Flux 0 or π in the spinless t–V model on a chain with pentagons and four sites per cell

Spinless fermions move on an infinite one-dimensional lattice with sites A, B, C and D in each cell. Each cell's bonds, with the far end's cell offset in brackets, are of three types:
  α: A–B
  β: B–C, A–C(1)
  γ: C–D, D–C(1)
Coordination numbers are 2 for A, B and D, and 4 for C.

  H = Σ_bonds [−t T_ij + V n_i n_j],

with T_ij = c†_i c_j + h.c. and n_i = c†_i c_i. Here t = 1 and V = 4. In a second model t has the opposite sign on A–C(1), in every cell. Which has the lower ground-state energy per site e, at n = 1/8, 1/4, 1/2, 5/8 and 3/4 fermions per site?

Bounds are rounded outwards (lower ones down, upper ones up). Gaps come from the printed numbers.

Only the product of signs around a ring matters. The mean diagonal element of the k-th power of the matrix −t_ij sums closed walks of k steps. For k = 2 to 7 it is 2.5, 0, 11.5, −2.5, 61 and −31.5 in the first model, and 2.5, 0, 11.5, 2.5, 61 and 31.5 in the second, so rings of five sites tell them apart.

Lower bounds come from Anderson's argument. In a symmetry-averaged state equivalent terms have equal means, so one cell of H − μ Σ n_i has the same mean as any cluster operator h with the same total coefficient for each type of term. That mean is at least the lowest level of h over all particle numbers. The equivalent sites are A ~ B. In the second model the symmetries may change signs of c, so within a type a hopping on a reversed bond counts with a minus sign. The coefficients are optimized on the sites A0 B0 C0 D0 B1 C1, and then on A0 B0 C0 D0 A1 B1 C1 D1 A2 B2 C2 D2 C3, in 2 s a point. Sites are named by position, so B1 is site B of cell 1. Upper bounds are from matrix-product states of bond dimension up to 56. The gap between the two is given relative to the energy that the upper bound gains over uncorrelated sites, filled at random.

For the first model at n = 1/2, with sites numbered from 1 as listed, the coefficients on six sites, at μ = 4.42, round to
  h = −T_12 − 1.05 T_16 − 0.85 T_23 − 0.1 T_56 − 0.39 T_34 − 1.61 T_46 + 4 n_1 n_2 + 3.57 n_1 n_6 + 1.76 n_2 n_3 + 2.67 n_5 n_6 + 5.72 n_3 n_4 + 2.28 n_4 n_6 − 4.4 n_1 − 4.32 n_2 − 0.12 n_5 − 3.94 n_3 − 0.48 n_6 − 4.42 n_4.
With 0, 1, 2, … fermions the lowest levels are about 0.00, −5.81, −10.418, −10.409, −10.13, −6.43, 2.32. The proved minimum gives e ≥ [−10.4179 + 4.42 × 2]/4 ≥ −0.3945. A separate certificate, not shown, has less rounded coefficients, and its own minimum over all particle numbers gives −0.3932.

For the second, the coefficients on six sites, at μ = 4.65, round to
  h = −T_12 + 0.97 T_16 − 0.52 T_23 − 0.51 T_56 − 0.34 T_34 − 1.66 T_46 + 4 n_1 n_2 + 3.52 n_1 n_6 + 1.39 n_2 n_3 + 3.09 n_5 n_6 + 4.3 n_3 n_4 + 3.7 n_4 n_6 − 4.66 n_1 − 4.54 n_2 − 0.1 n_5 − 4 n_3 − 0.65 n_6 − 4.65 n_4.
The levels are about 0.00, −5.82, −10.893, −10.897, −10.76, −8.83, 1.40. The proved minimum gives e ≥ [−10.8966 + 4.65 × 2]/4 ≥ −0.3992. A separate certificate with less rounded coefficients gives −0.3974.

The table's other lower bounds, including all those on 13 sites, come from separate certificates that are not shown. Unless stated otherwise, what follows uses the better lower bound in each row.
n | model | lower bound, 6 sites | lower bound, 13 sites | upper bound | uncorrelated sites | gap
1/8 | first | −0.3352 | −0.3126 | −0.3053 | 0.0781 | 1.9%
1/8 | second | −0.2905 | −0.2773 | −0.2733 | 0.0781 | 1.1%
1/4 | first | −0.4803 | −0.4411 | −0.4293 | 0.3125 | 1.6%
1/4 | second | −0.4886 | −0.4640 | −0.4626 | 0.3125 | 0.18%
1/2 | first | −0.3932 | −0.3405 | −0.3394 | 1.2500 | 0.069%
1/2 | second | −0.3974 | −0.3447 | −0.3441 | 1.2500 | 0.038%
5/8 | first | 0.1983 | 0.2510 | 0.2558 | 1.9531 | 0.28%
5/8 | second | 0.2100 | 0.2543 | 0.2581 | 1.9531 | 0.22%
3/4 | first | 0.8985 | 0.8992 | 0.8993 | 2.8125 | 0.0052%
3/4 | second | 0.8987 | 0.8996 | 0.8997 | 2.8125 | 0.0052%

The second energy minus the first lies, at
  n = 1/8: between −0.2773 + 0.3053 = 0.028 and −0.2733 + 0.3126 = 0.0393, so the first model is lower.
  n = 1/4: between −0.4640 + 0.4293 = −0.0347 and −0.4626 + 0.4411 = −0.0215, so the second model is lower.
  n = 1/2: between −0.3447 + 0.3394 = −0.0053 and −0.3441 + 0.3405 = −0.0036, so the second model is lower.
  n = 5/8: between 0.2543 − 0.2558 = −0.0015 and 0.2581 − 0.2510 = 0.0071, so these bounds do not decide. The trial energies differ by 0.0023.
  n = 3/4: between 0.8996 − 0.8993 = 0.0003 and 0.8997 − 0.8992 = 0.0005, so the first model is lower.
The 6-site bounds already decide n = 1/8. By continuity the two energies cross between n = 1/8 and 1/4, and between n = 1/2 and 3/4.